Sturmian bounds for Li₄H¹²⁺ as a piece of the square lattice

Nuclei 1–5, of charges 3, 3, 1, 3, 3, are fixed in the xy plane at (0,1), (1,0), (1,1), (1,2) and (2,1), in units of 0.6. An electron in ℝ³, at distances r₁, …, r₅ from them, has H = −½Δ − 3/r₁ − 3/r₂ − 1/r₃ − 3/r₄ − 3/r₅ in atomic units. We enclose its ground energy E.

Bounds are rounded outwards (lower ones down, upper ones up), and the ratios Mv/v up for E's lower bound and down for its upper one. Gaps and percentages of −E come from the printed bounds.

The point group D₄h makes the sites within {1,2,4,5} equivalent. The table gives the distances Rᵢⱼ, the potential of the other charges Zⱼ, and ⟨H⟩ (rounded up) in each nucleus's own 1s orbital. Distances, overlaps and matrices are shown rounded, but used unrounded.
site | to 1 | to 2 | to 3 | to 4 | to 5 | Σ Zⱼ/Rᵢⱼ | 1s energy
1 | 0 | 0.849 | 0.6 | 0.849 | 1.2 | 11.2 | −15.4
3 | 0.6 | 0.6 | 0 | 0.6 | 0.6 | 20.0 | −10.8
Site 1 gives E ≤ −15.4, and merging all 13 units of charge gives E ≥ −84.5.

In the inner product of −½Δ + k²/2, k/rᵢ = Σₙ Pᵢₙ/n, where Pᵢₙ projects on the n² Sturmians of shell n about site i (hydrogen orbitals, all with exponent k). So H ≥ −k²/2 exactly when K = Σ ZᵢPᵢₙ/n is at most k (Birman–Schwinger). Past shell N, replacing 1/n by 1/(N+1) raises K and gives a lower bound on E, while replacing it by 0 gives an upper bound. As Σₙ Pᵢₙ = 1, either leaves a finite matrix.

For N = 1, K ≤ 6.5 + ½Σ ZᵢPᵢ₁, and that sum's nonzero eigenvalues are those of Mᵢⱼ = S(Rᵢⱼ)Zⱼ, with the overlap S(R) = (1+kR)e^(−kR). For a positive v, the top one lies between the least and greatest (Mv)ᵢ/vᵢ (Collatz–Wielandt). At k = 8.1, S(0.6) = 0.045, S(0.849) = 0.0082 and S(1.2) = 0.00064. Here are M, with its columns summed over equivalent sites, and a v:
M | 1,2,4,5 | 3 | v | Mv/v
1 | 3.051 | 0.045 | 1 | 3.097
3 | 0.545 | 1 | 1 | 1.546
So K ≤ 6.5 + 3.097/2 ≤ 8.1, and E ≥ −32.805.
For the upper bound, K ≥ Σ ZᵢPᵢ₁. At k = 4.1, S(0.6) = 0.296, S(0.849) = 0.138 and S(1.2) = 0.043. Here are M, with its columns summed over equivalent sites, and a v:
M | 1,2,4,5 | 3 | v | Mv/v
1 | 3.958 | 0.296 | 1 | 4.254
3 | 3.547 | 1 | 1 | 4.547
So K reaches 4.254 ≥ 4.1, and E ≤ −8.405.

For N = 2, K ≤ 13/3 + Σ Zᵢ(2Pᵢ₁/3 + Pᵢ₂/6). The ground state is positive, hence symmetric, which leaves 5 functions: the 1s, the 2s and the 2p that points away from the centroid, each summed over equivalent sites and divided by the root of their number. With w = kR, overlaps along a bond are e^(−w) times −2w²/3 (1s, 2s), 1+w−2w²/3+w³/3 (2s, 2s), 2w(1+w)/3 (1s, facing 2p), w(1+w−w²)/3 (2s, facing 2p), 1+w−w³/3 (parallel 2pσ) and 1+w+w²/3 (2pπ). At k = 6.6, let G be the Gram matrix, and d be 6.6 − 13/3 divided by 2Zᵢ/3 or Zᵢ/6. Then G ≤ diag(d) proves K ≤ k.
G | 1s on 1,2,4,5 | 2s on 1,2,4,5 | 2p on 1,2,4,5 | 1s on 3 | 2s on 3 | d
1s on 1,2,4,5 | 1.052 | −0.170 | −0.146 | 0.189 | −0.399 | 17/15
2s on 1,2,4,5 | −0.170 | 1.375 | 0.293 | −0.399 | 0.580 | 68/15
2p on 1,2,4,5 | −0.146 | 0.293 | 1.312 | −0.499 | 0.540 | 68/15
1s on 3 | 0.189 | −0.399 | −0.499 | 1.000 | 0.000 | 3.4
2s on 3 | −0.399 | 0.580 | 0.540 | 0.000 | 1.000 | 13.6
diag(d) − G has the positive pivots 0.0813, 2.80, 2.83, 1.38 and 6.51, so E ≥ −21.78.

More shells, with k tuned, give these bounds in interval arithmetic. Only functions invariant under D₄h are needed, as the ground state is positive.
N | functions | tail 13/(N+1) | lower | upper | gap/(−E) | time
1 | 2 | 13/2 | −32.3 | −8.8 | 127% | 10 ms
2 | 5 | 13/3 | −21.6 | −12.9 | 47% | 9 ms
3 | 11 | 13/4 | −19.2 | −16.4 | 15% | 10 ms
4 | 19 | 13/5 | −18.76 | −17.98 | 4.2% | 10 ms
6 | 48 | 13/7 | −18.57 | −18.35 | 1.2% | 10 ms
8 | 96 | 13/9 | −18.53 | −18.41 | 0.65% | 20 ms
12 | 271 | 1 | −18.497 | −18.464 | 0.18% | 70 ms
16 | 584 | 13/17 | −18.491 | −18.475 | 0.087% | 0.3 s
20 | 1075 | 13/21 | −18.4877 | −18.4792 | 0.046% | 1.2 s
From N = 12 to 20 the gap falls like N^−2.7. The upper bound passes site 1's −15.4 by N = 3. An uncertified Ritz calculation in 251 Gaussians gives −18.4841.

A cut only misprices the weight beyond it. Here, uncertified, are the N = 20 trial state's weights ⟨Pᵢₙ⟩ in percent, the Gaussians' ⟨1/rᵢ⟩ = −∂E/∂Zᵢ, and the same derivative of the N = 2 lower bound.
site | n=1 | 2 | 3 | 4 | 5 | n>5 | ⟨1/rᵢ⟩ | at N=2
1 | 16.6 | 24.6 | 30.6 | 18.8 | 4.6 | 4.8 | 1.72 | 2.79
3 | 37.0 | 42.3 | 15.5 | 0.8 | 2.5 | 1.9 | 2.44 | 2.46
So ⟨−½Δ⟩ ≈ −18.48 + 12×1.72 + 2.44 ≈ 4.6. Cutting only some sites from 16 shells to 2 drops the lower bound from −18.50 to −21.25 for {1,2,4,5} (15% of −E) and −18.53 for {3} (0.16%).

Taking one nucleus away, with the others fixed, releases its repulsion less the rise in E:
removed | N | new E | repulsion lost | net energy released
1 | 13 | [−14.521, −14.498] | [33.7132, 33.7133] | [29.723, 29.756]
3 | 16 | [−16.206, −16.187] | 20 | [17.699, 17.727]
Losing nucleus 1 provably releases most among these.